Relaxation rate of a birth–death process with mate-limited reproduction

A count n = 0, 1, 2, … rises by one at rate b(n) = 0.5(n + 1)/(n + 4) + 0.5n²/(n + 1) (saturable gain + mate-limited reproduction) and falls by one at rate d(n) = n (decay). Bound the generator's gap Δ, with no cut-off on n.

Bounds are rounded outwards (lower ones down, upper ones up), and the constant B in Hardy's inequality is rounded up. Percentages come from the printed bounds.

For any observable f, the differences f(n+1) − f(n) decay under a tridiagonal matrix whose row n is −d(n), a(n) = b(n) + d(n+1), −b(n+1). Constants drop out, so its lowest level is Δ. A positive trial vector with successive ratios v(n) gives Chen's Barta-type bound Δ ≥ inf κ(n), κ = a(n) − d(n)/v(n−1) − b(n+1)v(n).
With v = 1, κ = (n⁴ + 12n³ + 47n² + 78n + 54)/[2(n + 5)(n + 1)(n + 4)(n + 2)], and runs 0.675, 8/15, 85/168, 0.4982, 0.4958, 52/105, 0.4953, 0.4956, …. Its least value is at n = 5, so Δ ≥ 52/105.
With v = 9/8, κ = (7n⁵ + 147n⁴ + 1117n³ + 3588n² + 5311n + 3564)/[144(n + 5)(n + 1)(n + 4)(n + 2)], and runs 99/160, 0.5299, 0.5518, 0.5925, 0.6382, 0.6856, …. Its least value is at n = 1, so Δ ≥ 0.529.

From π(n+1)/π(n) = b(n)/d(n+1), the equilibrium π runs 0.857, 0.107, 0.024, 0.0074, 0.0026, …, with median 0. Hardy's inequality gives Δ ≥ 1/(4B), where B is the largest product of a tail's probability and the resistance Σ1/(πb) between it and the median. From the unrounded π, the largest is 0.143 × 9.33 for n ≥ 1. So Δ ≥ 1/(4 × 1.34) ≥ 0.186.

To force κ ≥ x, take p(n) = b(n+1)v(n) from the pivots p(n) = a(n) − x − b(n)d(n)/p(n−1):
n | b | d | a | p at x = 0.59, rounded down | at 0.6, up
0 | 0.125 | 0 | 1.125 | 0.535 | 0.525
1 | 0.45 | 1 | 2.45 | 1.018 | 0.9929
2 | 11/12 | 2 | 47/12 | 1.525 | 1.471
3 | 79/56 | 3 | 303/56 | 2.045 | 1.934
4 | 1.9125 | 4 | 6.9125 | 2.581 | 2.357
5 | 29/12 | 5 | 101/12 | 3.145 | 2.691
6 | 409/140 | 6 | 1389/140 | 3.757 | 2.808
7 | 603/176 | 7 | 2011/176 | 4.452 | 2.286
8 | 283/72 | 8 | 931/72 | 5.277 | −1.424
9 | 1153/260 | 9 | 3753/260 | 6.281 | –
10 | 1521/308 | 10 | 4909/308 | – | –
As p(9) ≥ (5/4)b(10), continue with v = 5/4. Then κ(10 + j) − 0.59 ≥ (15j⁵ + 887j⁴ + 20749j³ + 239408j² + 1359031j + 3028290)/[200(j + 11)(j + 12)(j + 15)(j + 14)] ≥ 0, so Δ ≥ 0.59. The pivot −1.424 shows that a finite block has a level at or below 0.6, so Δ ≤ 0.6.

The same two tests, with x optimized:
pivots kept | tail v | Δ ≥ | Δ ≤ | width over the best upper bound | seconds
3 | 10/9 | 0.582 | 0.732 | 25% | 0.2
6 | 21/20 | 0.5923 | 0.622 | 5.0% | 0.2
9 | 21/20 | 0.59299 | 0.5992 | 1.0% | 0.2
12 | 51/50 | 0.593378 | 0.5945 | 0.19% | 0.2
15 | 51/50 | 0.593384 | 0.59358 | 0.033% | 0.2
18 | 51/50 | 0.593387 | 0.593419 | 0.0054% | 0.1
21 | 51/50 | 0.593387 | 0.593393 | 0.0010% | 0.2

So 0.593387 ≤ Δ ≤ 0.593393, a width of 0.0010% of the upper bound. Hardy reaches 31% of that bound, and v = 9/8 reaches 89%. The test function n has ⟨b⟩/Var n ≈ 0.198/0.330, about 1.01 times that bound (uncertified).